A one-dimensional cluster A₂BC with contact forces

The real line holds two bosons A of mass 2, one particle B of mass 2 and one particle C of mass 9. H = Σpᵢ²/2mᵢ + Σgᵢⱼδ(xᵢ − xⱼ) over six pairs (ħ = 1), where g(AA) = 0, g(AB) = −3, g(AC) = −2 and g(BC) = −1. Is A₂BC stable, and where is the bottom E of its spectrum?

Decimal bounds, including those on the margin of stability, are rounded outwards (lower ones down, upper ones up). Percentages come from the printed bounds.

A pair of reduced mass μ has the cusp exp(−κ|x|), with κ = −μg: κ(AA) = 0 × 1 = 0, κ(AB) = 3 × 1 = 3, κ(AC) = 2 × 18/11 = 36/11 and κ(BC) = 1 × 18/11 = 18/11. So AB is bound at −½ × 3 × 3 = −9/2, AC is bound at −½ × 36/11 × 2 = −36/11 and BC is bound at −½ × 18/11 × 1 = −9/11.

Hall–Post: the internal kinetic energy is the sum of the pairs' relative ones with weights (mᵢ + mⱼ)/15, and each weight divides that pair's energy. That gives E ≥ −2 × (9/2)/(4/15) − 2 × (36/11)/(11/15) − (9/11)/(11/15) = −21195/484 ≥ −43.7914.

Barta: E is at least the least Hψ/ψ of any positive ψ. The product ψ of the six cusps cancels every δ, and decays in each gap at the rate a = Σκ of the pairs spanning it. With vᵢ = −∂ᵢ ln ψ/mᵢ, the six orderings up to reflection have
ordering | a | v | Hψ/ψ = −Σ½mv² | probability
AABC | 69/11, 138/11, 90/11 | −69/22, −69/22, 24/11, 10/11 | −4761/484 − 4761/484 − 576/121 − 450/121 = −6813/242 | 0.1146
AACB | 69/11, 138/11, 84/11 | −69/22, −69/22, 6/11, 42/11 | −4761/484 − 4761/484 − 162/121 − 1764/121 = −783/22 | 0.1227
ABAC | 69/11, 87/11, 90/11 | −69/22, −9/11, −3/22, 10/11 | −4761/484 − 81/121 − 9/484 − 450/121 = −3447/242 | 0.1817
ABCA | 69/11, 87/11, 69/11 | −69/22, −9/11, 2/11, 69/22 | −4761/484 − 81/121 − 18/121 − 4761/484 = −4959/242 | 0.2370
ACAB | 69/11, 87/11, 84/11 | −69/22, −2/11, 3/22, 42/11 | −4761/484 − 18/121 − 9/484 − 1764/121 = −5949/242 | 0.1947
BAAC | 84/11, 87/11, 90/11 | −42/11, −3/22, −3/22, 10/11 | −1764/121 − 9/484 − 9/484 − 450/121 = −4437/242 | 0.1493
The least value, in AACB, proves E ≥ −783/22 ≥ −35.5910. The probabilities go as 1/Πa, and averaging with their unrounded values gives E ≤ −109944/4873 ≤ −22.5618.

The v need not be a gradient. Squaring ∂ᵢ + mᵢvᵢ proves E ≥ −max Σ½mv² whenever the separation speeds of two neighbours, before and after their exchange, add up to at least −2g: 0 for AA, 6 for AB, 4 for AC and 2 for BC. The optimum rounds to this, with v reversed and negated in mirror images.
ordering | v | Σ½mv²
AABC | −2.91, −2.91, 1.46, 0.97 | 23.30185
AACB | −2.58, −2.58, 0.49, 2.98 | 23.27365
ABAC | −3.8, −1.58, 0.05, 1.18 | 23.2047
ABCA | −3.55, −0.74, 0.26, 3.13 | 23.2512
ACAB | −2.84, −0.34, 0.59, 3.78 | 23.2223
BAAC | −4.18, −0.4, −0.4, 1.1 | 23.2374
In ABCA, for instance, AB has 2.81 + 3.19 = 6 with BACA, BC has 1 + 1 = 2 with ACBA and CA has 2.87 + 1.13 = 4 with ABAC. Hence E ≥ −23.30185.

For an upper bound, let the rate in a gap depend freely on the two groups that it separates: a = 6.3 for A–ABC, 7.4 for B–A₂C, 9.1 for C–A₂B, 11.9 for A₂–BC and 8.6 for AB–AC.
ordering | probability | v | Σ½mv² | contacts Σga
AABC | 0.1178 | −3.15, −2.8, 1.4, 91/90 | 24.32 | −35.7 − 9.1 = −44.8
AACB | 0.1448 | −3.15, −2.8, 0.5, 3.7 | 32.58 | −23.8 − 7.4 = −31.2
ABAC | 0.1629 | −3.15, −1.15, −0.25, 91/90 | 15.91 | −18.9 − 25.8 − 18.2 = −62.9
ABCA | 0.2354 | −3.15, −1.15, 23/90, 3.15 | 21.46 | −18.9 − 8.6 − 12.6 = −40.1
ACAB | 0.2004 | −3.15, −23/90, 0.6, 3.7 | 24.27 | −12.6 − 17.2 − 22.2 = −52
BAAC | 0.1387 | −3.7, −0.6, −0.25, 91/90 | 18.71 | −22.2 − 18.2 = −40.4
The unrounded entries give E ≤ −22.8219, and sums of 3, 8 and 24 such functions, with identical particles told apart and then symmetrized, give −22.8817, −22.9687 and −23.0098 (1.4 s).

Against E ≤ −23.0098, relative gaps are 90% for Hall–Post, 55% for Barta and 1.0% for the unrounded v, whose bound is −23.2475 (20 ms). Uncertified, the optimum's multipliers (and the trial state) give probability 0.227 (0.228) to ABCA, 0.213 (0.210) to ACAB and 0.181 (0.161) to AACB, the trial state's three likeliest orderings, while ⟨δ⟩ is 2.76 (2.84) for AA, 4.07 (3.99) for AB, 4.50 (4.49) for AC and 4.10 (4.14) for BC.

The same bound on the fragments gives thresholds of at least −11.2206 for A + ABC, at least −9.6462 for C + A₂B, −171/22 for AB + AC, at least −6.6005 for B + A₂C and −9/11 for A₂ + BC. So A₂BC is stable, by at least 11.7892, or about 51% of |E|.